The magnetization curve of the spin-1 XXZ J₁–J₂ chain with single-ion anisotropy

Each site n ∈ ℤ has a spin Sₙ of length 1 (ħ = 1), and

H = H₀ − h Sᶻ_total, with H₀ = Σₙ [SˣₙSˣₙ₊₁ + SʸₙSʸₙ₊₁ + 3 SᶻₙSᶻₙ₊₁ + 1.5 (SˣₙSˣₙ₊₂ + SʸₙSʸₙ₊₂) + 4.5 SᶻₙSᶻₙ₊₂ + (Sᶻₙ)²].

Bound M, the ground state's Sᶻ per site, for h ≥ 0.

Bounds on energies, M and h are rounded outwards (lower ones down, upper ones up). Widths come from the printed bounds.

Let e(h) be the ground-state energy per site. At h = 12, the translates of

K = 0.5 (Sˣ₁Sˣ₂ + Sʸ₁Sʸ₂) + 0.5 (Sˣ₂Sˣ₃ + Sʸ₂Sʸ₃) + 1.5 Sᶻ₁Sᶻ₂ + 1.5 Sᶻ₂Sᶻ₃ + 1.5 (Sˣ₁Sˣ₃ + Sʸ₁Sʸ₃) + 4.5 Sᶻ₁Sᶻ₃ + 0.5 (Sᶻ₁)² + 0.5 (Sᶻ₃)² − 5.2 Sᶻ₁ − 1.6 Sᶻ₂ − 5.2 Sᶻ₃

add up to H. The lowest sectors of K begin at −6.194 for total Sᶻ = 0 (7 states), −6.463 for 1 (6), −6.3 for 2 (3) and −3.5 for 3 (1). So e(12) ≥ −6.463.

Below, L ≤ e comes in the same way from clusters of up to five spins, with the best added operator that cancels between translates. These are separate certificates, which are not printed, and L(12) = −5.793 improves on the bound from K. A matrix-product state with ⟨H₀⟩ ≤ ε and magnetization m (both rounded safely) gives e ≤ U = ε − hm, rounded up. Reversing all spins shows that M ≥ 0 for h > 0. A ground state at h is a trial state at h′, so (h′ − h)M ≤ U(h) − L(h′), and the best h′ on each side gives the last column. A cluster certificate proves M = 1 for h > 19.167.

h | ε | m | U | L | proved M
0 | −3.7247 | 0 | −3.7247 | −3.775 | within ±0.020
1.5 | −3.7247 | 0 | −3.7247 | −3.777 | 0 to 0.039
3 | −3.7247 | 0 | −3.7247 | −3.782 | 0 to 0.077
4.5 | −3.7247 | 0 | −3.7247 | −3.84 | 0 to 0.20
6 | −2.9586 | 0.1559 | −3.894 | −4.036 | 0.03 to 0.28
7.5 | −1.7295 | 0.3333 | −4.2292 | −4.312 | 0.12 to 0.35
9 | −1.7295 | 0.3333 | −4.7292 | −4.779 | 0.278 to 0.355
10.5 | −1.7295 | 0.3333 | −5.2291 | −5.28 | 0.305 to 0.376
12 | −1.7295 | 0.3333 | −5.7291 | −5.793 | 0.31 to 0.56
13.5 | 1.8868 | 0.6116 | −6.3698 | −6.569 | 0.38 to 0.73
15 | 2.6593 | 0.6666 | −7.3397 | −7.541 | 0.51 to 0.80
16.5 | 3.999 | 0.752 | −8.409 | −8.547 | 0.61 to 0.87
18 | 5.7535 | 0.8535 | −9.6095 | −9.734 | 0.70 to 0.93
19.5 | 8.5 | 1 | −11 | −11 | 1

The trial energy −3.7247 exceeds L(4.5) by at most 0.116, so M ≤ 0.116/(4.5 − h) below 4.5. For 0 < h ≤ 3.375, this keeps M within 0 to 0.11. The trial state at h = 0 has, averaged over n, ⟨SˣₙSˣₙ₊₁ + SʸₙSʸₙ₊₁⟩ = −0.051, ⟨SᶻₙSᶻₙ₊₁⟩ = −0.002, ⟨SˣₙSˣₙ₊₂ + SʸₙSʸₙ₊₂⟩ = −0.266, ⟨SᶻₙSᶻₙ₊₂⟩ = −0.940 and ⟨(Sᶻₙ)²⟩ = 0.962.

The trial states stay at m ≈ 1/3 (1/3 of saturation) from h = 7.5 to 12, but with U − L up to 0.0828 there, M is held only loosely. The trial state at h = 7.5 has, averaged over n, ⟨SˣₙSˣₙ₊₁ + SʸₙSʸₙ₊₁⟩ = −0.088, ⟨SᶻₙSᶻₙ₊₁⟩ = −0.283, ⟨SˣₙSˣₙ₊₂ + SʸₙSʸₙ₊₂⟩ = −0.250, ⟨SᶻₙSᶻₙ₊₂⟩ = −0.303 and ⟨(Sᶻₙ)²⟩ = 0.947.

At h = 10.5, the rows 7.5 and 12 give (−4.312 + 5.2291)/3 ≤ M ≤ (−5.2291 + 5.793)/1.5. That interval depends on the cluster as follows. The row S₁S₂S₃ beats the −6.463 of K on the same cluster, because K has only simple weights and no other added operator.

cluster | L(7.5) | L(12) | M(10.5) | width, as a part of saturation | time
S₁S₂S₃ | −4.989 | −6.284 | 0.08 to 0.71 | 63% | 0.1 s
S₁…S₄ | −4.691 | −6.25001 | 0.17 to 0.69 | 52% | 0.2 s
up to 5 spins | −4.312 | −5.793 | 0.305 to 0.376 | 7.1% | 0.7 s

The rounded table can't prove an exactly flat plateau, but it limits how wide one can be. A state of magnetization M has ⟨H₀⟩ ≥ L + hM for every row of the first table. To be a ground state it must lie at or below every trial energy, which is possible only between the fields listed here for chosen values of M.

M | ⟨H₀⟩ ≥ | lowest h | highest h
0 | −3.775 | 0 | (−2.9586 + 3.775)/0.1559 ≤ 5.24
1/3 | −1.779 | (−1.779 + 2.9586)/(1/3 − 0.1559) ≥ 6.64 | (1.8868 + 1.779)/(0.6116 − 1/3) ≤ 13.18
1/2 | 0.207 | (0.207 + 1.7295)/(0.5 − 0.3333) ≥ 11.61 | (2.6593 − 0.207)/(0.6666 − 0.5) ≤ 14.72